27 free fermions in a floor plan of nine rectangles

· · A · ·
B C D · ·
E F G H I

The lettered columns are 2, 3, 1, 1 and 3 wide, and the rows, from the top, 1, 2 and 3 high. Spinless fermions fill the lowest 27 levels λₙ of the continuum −∇² in their union, which has hard walls. Bound each level and the total energy. What would spin change?

Bounds are rounded outwards (lower ones down, upper ones up). Gaps and percentages come from the printed bounds.

With area 43, the Li–Yau bound on the sum is 2π×27²/43 ≥ 106.5. Cutting the region into rectangles, and freeing each side that isn't entirely wall, lowers every level. A rectangle's levels are π² times the sum of (half-waves/length)² along x and y:

piece | size | hard on | levels/π²
AD | 1×3 | right, top | (1/2)² + (1/6)² = 5/18; (1/2)² + (1/2)² = 1/2; too high: (1/2)² + (5/6)² = 17/18
BCEF | 5×5 | left, bottom, top | (1/10)² + (1/5)² = 1/20; (3/10)² + (1/5)² = 13/100; (1/10)² + (2/5)² = 17/100; (3/10)² + (2/5)² = 1/4; (1/2)² + (1/5)² = 29/100; (1/10)² + (3/5)² = 37/100; (1/2)² + (2/5)² = 41/100; (3/10)² + (3/5)² = 9/20; (7/10)² + (1/5)² = 53/100; (1/2)² + (3/5)² = 61/100; (1/10)² + (4/5)² = 13/20; (7/10)² + (2/5)² = 13/20; (3/10)² + (4/5)² = 73/100; (7/10)² + (3/5)² = 17/20; (9/10)² + (1/5)² = 17/20; too high: (1/2)² + (4/5)² = 89/100
G | 1×3 | bottom | 0 + (1/6)² = 1/36; 0 + (1/2)² = 1/4; 0 + (5/6)² = 25/36; too high: 1 + (1/6)² = 37/36
HI | 4×3 | right, bottom, top | (1/8)² + (1/3)² = 73/576; (3/8)² + (1/3)² = 145/576; (1/8)² + (2/3)² = 265/576; (5/8)² + (1/3)² = 289/576; (3/8)² + (2/3)² = 337/576; (5/8)² + (2/3)² = 481/576; (7/8)² + (1/3)² = 505/576; too high: (1/8)² + 1 = 65/64

Hard partitions raise every level:

piece | size | levels/π²
A | 1×1 | too high: 1 + 1 = 2
BCDEFG | 6×5 | (1/6)² + (1/5)² = 61/900; (1/3)² + (1/5)² = 34/225; (1/6)² + (2/5)² = 169/900; (1/3)² + (2/5)² = 61/225; (1/2)² + (1/5)² = 29/100; (1/6)² + (3/5)² = 349/900; (1/2)² + (2/5)² = 41/100; (1/3)² + (3/5)² = 106/225; (2/3)² + (1/5)² = 109/225; (2/3)² + (2/5)² = 136/225; (1/2)² + (3/5)² = 61/100; (1/6)² + (4/5)² = 601/900; (5/6)² + (1/5)² = 661/900; (1/3)² + (4/5)² = 169/225; (2/3)² + (3/5)² = 181/225; (5/6)² + (2/5)² = 769/900; (1/2)² + (4/5)² = 89/100; (1/6)² + 1 = 37/36; 1 + (1/5)² = 26/25; (5/6)² + (3/5)² = 949/900; too high: (2/3)² + (4/5)² = 244/225
HI | 4×3 | (1/4)² + (1/3)² = 25/144; (1/2)² + (1/3)² = 13/36; (1/4)² + (2/3)² = 73/144; (3/4)² + (1/3)² = 97/144; (1/2)² + (2/3)² = 25/36; (3/4)² + (2/3)² = 145/144; (1/4)² + 1 = 17/16; too high: 1 + (1/3)² = 10/9

Crouzeix–Raviart levels μₙ on triangles of diameter at most h give 1/λₙ ≤ 1/μₙ + (0.1893h)² (Liu). This proves λ₃₁ ≥ 10.9, which lets the Lehmann–Goerisch method turn 30 piecewise polynomial Ritz functions into lower bounds. Level by level, there are four lower bounds and two upper ones:

n | ≥ cut | ≥ enclosing 10×6 box | ≥ Liu | ≥ Lehmann | ≤ Ritz | ≤ partitioned
1 | 0.27 | 0.37 | 0.62 | 0.6271 | 0.6272 | 0.67
2 | 0.49 | 0.66 | 1.19 | 1.2004 | 1.2005 | 1.50
3 | 1.25 | 1.16 | 1.58 | 1.5869 | 1.5870 | 1.72
4 | 1.28 | 1.19 | 1.82 | 1.8361 | 1.8362 | 1.86
5 | 1.67 | 1.49 | 2.27 | 2.2865 | 2.2866 | 2.68
6 | 2.46 | 1.85 | 2.66 | 2.6818 | 2.6819 | 2.87
7 | 2.46 | 1.98 | 3.07 | 3.0977 | 3.0978 | 3.57
8 | 2.48 | 2.56 | 3.75 | 3.7745 | 3.7747 | 3.83
9 | 2.74 | 2.67 | 3.87 | 3.9085 | 3.9086 | 4.05
10 | 2.86 | 2.74 | 4.27 | 4.3115 | 4.3117 | 4.65
11 | 3.65 | 2.86 | 4.41 | 4.4586 | 4.4587 | 4.79
12 | 4.04 | 3.35 | 4.80 | 4.8515 | 4.8516 | 5.01
13 | 4.44 | 3.56 | 5.20 | 5.2562 | 5.2563 | 5.97
14 | 4.54 | 3.82 | 5.53 | 5.6040 | 5.6041 | 6.03
15 | 4.93 | 4.04 | 5.94 | 6.0229 | 6.0230 | 6.60
16 | 4.95 | 4.48 | 6.24 | 6.3240 | 6.3242 | 6.65
17 | 5.23 | 4.64 | 6.50 | 6.5803 | 6.5804 | 6.86
18 | 5.77 | 4.78 | 6.93 | 7.0295 | 7.0297 | 7.25
19 | 6.02 | 4.93 | 7.18 | 7.2882 | 7.2885 | 7.42
20 | 6.41 | 5.11 | 7.38 | 7.5070 | 7.5072 | 7.94
21 | 6.41 | 5.27 | 7.87 | 7.9980 | 7.9983 | 8.44
22 | 6.85 | 5.93 | 8.21 | 8.3583 | 8.3587 | 8.79
23 | 7.20 | 5.96 | 8.71 | 8.8721 | 8.8726 | 9.94
24 | 8.24 | 6.02 | 8.89 | 9.0488 | 9.0495 | 10.15
25 | 8.38 | 6.59 | 9.74 | 9.9116 | 9.9154 | 10.27
26 | 8.38 | 6.85 | 9.84 | 10.0467 | 10.0487 | 10.41
27 | 8.65 | 6.95 | 10.05 | 10.2531 | 10.2577 | 10.49

Below, bracketing sums the cut and partitioned columns, and the finer Liu row and the last row sum theirs. The other rows are separate runs. Rows with a polynomial degree use Lehmann–Goerisch and Ritz, on meshes that are plain or graded towards the re-entrant corners. Liu's totals are compared with the last upper bound.

method | size | total ≥ | total ≤ | gap/upper | time
bracketing | 4 and 3 pieces | 122 | 161 | 24% | –
Liu, h = 0.75 | 634 edges | 123.8 | – | 18% | 0.1 s
Liu, h = 0.19 | 10456 edges | 148.5 | – | 1.5% | 2.8 s
degree 2 | 195 functions | no bound, as Ritz value 30 is 12.16 | 159.1 | – | 30 ms
degree 3 | 457 functions | 137 | 152 | 9.9% | 90 ms
degree 3, graded | 679 functions | 138 | 152 | 9.2% | 80 ms
degree 5, graded | 2571 functions | 150.721 | 150.737 | 0.011% | 0.3 s

With spin ½, the 27 particles can share orbitals.

up, down | lower | upper | share of the polarized energy
26, 1 | 141.09 | 141.11 | 94%
25, 2 | 132.24 | 132.26 | 88%
24, 3 | 123.92 | 123.93 | 82%
23, 4 | 116.71 | 116.72 | 77%
22, 5 | 110.12 | 110.14 | 73%
21, 6 | 104.45 | 104.46 | 69%
20, 7 | 99.549 | 99.554 | 66%
19, 8 | 95.817 | 95.821 | 64%
18, 9 | 92.437 | 92.441 | 61%
17, 10 | 89.719 | 89.723 | 60%
16, 11 | 87.597 | 87.601 | 58%
15, 12 | 86.125 | 86.129 | 57%
14, 13 | 85.358 | 85.362 | 57%